Grand potential of free fermions on the edge-decorated honeycomb lattice at T = 1/2

The infinite edge-decorated honeycomb lattice has sites A to E in each cell (r₁,r₂). The bonds are A–B, A–C, A–E(0,−1), B–D(−1,0), C–D, D–E and their translates, where a bare letter means cell 0. Spinless fermions hop with the one-particle matrix h, whose elements are −1 on every bond, with site energies 2 on A, D and 0 on B, C, E measured from the chemical potential. With Boltzmann's constant 1, bound W = 2/5 − T ln 2 − Ω, where Ω is the grand potential per site.

Bounds are rounded outwards (lower ones down, upper ones up), and the gaps between them come from the printed numbers.

Over h's eigenvalues ε, Ω = ⟨ε⟩/2 − T⟨ln 2cosh(ε/2T)⟩. So W is the mean of g(x) = (1/2) ln cosh(√x) over the spectrum of x = h². As a sum of T ln(1 + x/ν²) over Matsubara frequencies ν, g has derivatives of alternating sign. The absolute entries of h map the site weights (2, 1, 1, 2, 1) to (7, 4, 4, 7, 4), at most 4 times as much, so x ≤ 16.

Summing the squares in a row of hᵏ gives the diagonal of h²ᵏ.
At A and D, h²: 2² + 3×1² = 7; h⁴: 7² + 3×2² + 3×1² = 64; h⁶: 20² + 3×8² + 3×4² + 6×1² = 646; h⁸: 64² + 3×24² + 3×18² + 6×4² + 6×1² = 6898.
At B, C and E, h²: 2×1² = 2; h⁴: 3×2² + 4×1² = 16; h⁶: 2×8² + 4² + 4×2² + 4×1² = 164; h⁸: 2×24² + 16² + 4×9² + 4×4² + 8×1² = 1804.

For k = 0, 1, …, the moments mₖ = ⟨xᵏ⟩ begin 1, 4, 176/5, 1784/5, 19208/5, 42856, 2448752/5, 28479296/5. The means of (16 − x)xᵏ begin 12, 144/5, 1032/5, 9336/5, 93048/5, 979728/5.

A Gauss, Radau or Lobatto rule replaces the spectrum by a few weighted nodes with the same moments up to order K, fixing none, one or both ends of x's range as nodes. The others are the roots of a polynomial that is orthogonal under the weight which vanishes at those ends. The rule integrates a Hermite interpolant of g, whose remainder has one sign, so rules with a node at 0 give lower bounds and the others upper bounds.
K = 1: Lobatto gives (3/4) g(0) + (1/4) g(16), so W ≥ 0.413.
   Gauss gives g(4), so W ≤ 0.663.
K = 2: Radau gives (6/11) g(0) + (5/11) g(44/5), so W ≥ 0.517.
   Radau gives (15/17) g(12/5) + (2/17) g(16) ≈ 0.397 + 0.195, so W ≤ 0.592.
K = 3: Lobatto gives (429/860) g(0) + 0.4549 g(43/6) + (49/1060) g(16) ≈ 0 + 0.452 + 0.076, so W ≥ 0.528.
   Gauss, from the roots of 20x² − 225x + 196, gives 0.6739 g(0.9516) + 0.3261 g(10.30) ≈ 0.140 + 0.411, so W ≤ 0.551.
K = 4: Radau, from the roots of 49x² − 731x + 2062, gives 0.4184 g(0) + 0.33669 g(3.7771) + 0.24488 g(11.141) ≈ 0 + 0.21390 + 0.32397, so W ≥ 0.5378.
   Radau, from the roots of 143x² − 1429x + 970, gives 0.6323 g(0.7325) + 0.348157 g(9.26052) + 0.019546 g(16) ≈ 0.10392 + 0.40947 + 0.03232, so W ≤ 0.5458.
K = 5: Lobatto, from the roots of 97x² − 1307x + 3078, gives 0.39220 g(0) + 0.322882 g(3.0416) + 0.276742 g(10.433) + 0.00817376 g(16) ≈ 0 + 0.1745 + 0.3512 + 0.0135, so W ≥ 0.5392.
   Gauss, from the roots of 719x³ − 13061x² + 56522x − 22880, gives 0.5564 g(0.4505) + 0.25396 g(6.060) + 0.18965 g(11.655) ≈ 0.0585 + 0.2255 + 0.2581, so W ≤ 0.5421.
K = 6: Radau, from the roots of 520x³ − 11201x² + 67059x − 90398, gives 0.3418 g(0) + 0.29251 g(1.895) + 0.21631 g(7.642) + 0.14934 g(12.00) ≈ 0 + 0.1090 + 0.2244 + 0.2070, so W ≥ 0.5404.
   Radau, from the roots of 40240x³ − 674643x² + 2600369x − 898370, gives 0.5330 g(0.3826) + 0.24122 g(5.2341) + 0.22229 g(11.149) + 0.003452 g(16) ≈ 0.04803 + 0.19357 + 0.29421 + 0.00571, so W ≤ 0.5416.

Gaps are relative to the last row's midpoint, W ≈ 0.541, and some odd K are skipped.
K | W ≥ | W ≤ | gap/W
6 | 0.5404 | 0.5416 | 0.22%
7 | 0.54062 | 0.54100 | 0.070%
8 | 0.54073 | 0.54089 | 0.030%
10 | 0.540775 | 0.540797 | 0.0041%
12 | 0.5407827 | 0.5407861 | 0.00063%
14 | 0.54078375 | 0.54078433 | 0.00011%
15 | 0.54078381 | 0.54078400 | 3.5×10⁻⁵%
These rules and 20 exact moments took 0.2 s. The high-temperature series begins 1 − 22/15 + 892/225 − 5831/450 ≈ −9.460, with growing terms. At K = 8, knowing only x ≤ 32 gives W ≤ 0.54095, and having no ceiling W ≤ 0.54100, which multiply the gap by 1.4 and 1.7.

The derivatives of ½√x tanh(√x/2T) and of √x alternate too. At K = 15, the first gives the energy −0.3338734 ≤ ⟨H − μN⟩ ≤ −0.3338709 per site, hence for the entropy s = (⟨H − μN⟩ − Ω)/T, 0.3069680 ≤ s ≤ 0.3069734. The second gives −0.392 ≤ Ω ≤ −0.375 at T = 0.